A one-dimensional cluster A₂B₂ with contact forces

The real line holds two bosons A of mass 1 and two bosons B of mass 2. H = Σpᵢ²/2mᵢ + Σgᵢⱼδ(xᵢ − xⱼ) over six pairs (ħ = 1), where g(AA) = 1, g(AB) = −4 and g(BB) = 1. Is A₂B₂ stable, and where is the bottom E of its spectrum?

Decimal bounds, including those on the margin of stability, are rounded outwards (lower ones down, upper ones up). Percentages come from the printed bounds.

A pair of reduced mass μ has the cusp exp(−κ|x|), with κ = −μg: κ(AA) = −1 × 1/2 = −1/2, κ(AB) = 4 × 2/3 = 8/3 and κ(BB) = −1 × 1 = −1. So AB is bound at −½ × 8/3 × 4 = −16/3.

Hall–Post: the internal kinetic energy is the sum of the pairs' relative ones with weights (mᵢ + mⱼ)/6, and each weight divides that pair's energy. Dropping the AA and BB repulsion leaves E ≥ −4 × (16/3)/(1/2) = −128/3 ≥ −42.6667.

Barta: E is at least the least Hψ/ψ of any positive ψ. The product ψ of the six cusps cancels every δ, and decays in each gap at the rate a = Σκ of the pairs spanning it. With vᵢ = −∂ᵢ ln ψ/mᵢ, the four orderings up to reflection have
ordering | a | v | Hψ/ψ = −Σ½mv² | probability
AABB | 29/6, 32/3, 13/3 | −29/6, −35/6, 19/6, 13/6 | −841/72 − 1225/72 − 361/36 − 169/36 = −521/12 | 0.1519
ABAB | 29/6, 23/6, 13/3 | −29/6, 1/2, −1/2, 13/6 | −841/72 − 1/4 − 1/8 − 169/36 = −67/4 | 0.4228
ABBA | 29/6, 23/6, 29/6 | −29/6, 1/2, −1/2, 29/6 | −841/72 − 1/4 − 1/4 − 841/72 = −859/36 | 0.1895
BAAB | 13/3, 23/6, 13/3 | −13/6, 1/2, −1/2, 13/6 | −169/36 − 1/8 − 1/8 − 169/36 = −347/36 | 0.2358
The least value, in AABB, proves E ≥ −521/12 ≥ −43.4167. The probabilities go as 1/Πa, halved for ABBA and BAAB with no separate mirror image, and averaging with their unrounded values gives E ≤ −20.4726.

The v need not be a gradient. Squaring ∂ᵢ + mᵢvᵢ proves E ≥ −max Σ½mv² whenever the separation speeds of two neighbours, before and after their exchange, add up to at least −2g: −2 for AA, 8 for AB and −2 for BB. The optimum rounds to this, with v reversed and negated in mirror images.
ordering | v | Σ½mv²
AABB | −3.35, −4.35, 2.43, 1.43 | 23.0223
ABAB | −4.97, −0.84, 0.38, 3.14 | 22.98785
ABBA | −4.74, 0.5, −0.5, 4.74 | 22.9676
BAAB | −3.37, 0.5, −0.5, 3.37 | 22.9638
In ABAB, for instance, AB has 4.13 + 3.87 = 8 with BAAB, BA has 1.22 + 6.78 = 8 with AABB and AB has 2.76 + 5.24 = 8 with ABBA. Hence E ≥ −23.0223.

For an upper bound, let the rate in a gap depend freely on the two groups that it separates: a = 4.7 for A–AB₂, 5.3 for B–A₂B, 9.5 for A₂–B₂ and 5.1 for AB–AB.
ordering | probability | v | Σ½mv² | contacts Σga
AABB | 0.2110 | −4.7, −4.8, 2.1, 2.65 | 34.00 | 4.7 − 38 + 5.3 = −28
ABAB | 0.3931 | −4.7, −0.2, −0.2, 2.65 | 18.13 | −18.8 − 20.4 − 21.2 = −60.4
ABBA | 0.2216 | −4.7, −0.2, 0.2, 4.7 | 22.17 | −18.8 + 5.1 − 18.8 = −32.5
BAAB | 0.1743 | −2.65, 0.2, −0.2, 2.65 | 14.09 | −21.2 + 5.1 − 21.2 = −37.3
The unrounded entries give E ≤ −21.6859, and sums of 3, 8 and 24 such functions, with identical particles told apart and then symmetrized, give −21.8773, −22.0708 and −22.1208 (0.91 s).

Against E ≤ −22.1208, relative gaps are 93% for Hall–Post, 96% for Barta and 3.9% for the unrounded v, whose bound is −22.9905 (7 ms). Dropping the AA repulsion lowers that to −24.953. Dropping the BB repulsion lowers that to −25.034. Uncertified, the optimum's multipliers (and the trial state) give probability 0.345 (0.395) to ABAB, 0.299 (0.241) to AABB and 0.229 (0.214) to ABBA, the trial state's three likeliest orderings, while ⟨δ⟩ is 1.80 (1.86) for AA, 3.09 (3.02) for AB and 1.71 (2.11) for BB.

The same bound on the fragments gives thresholds of at least −11.0896 for A + AB₂, −32/3 for AB + AB, at least −9.7979 for B + A₂B and 0 for A₂ + B₂. So A₂B₂ is stable, by at least 11.0312, or about 50% of |E|.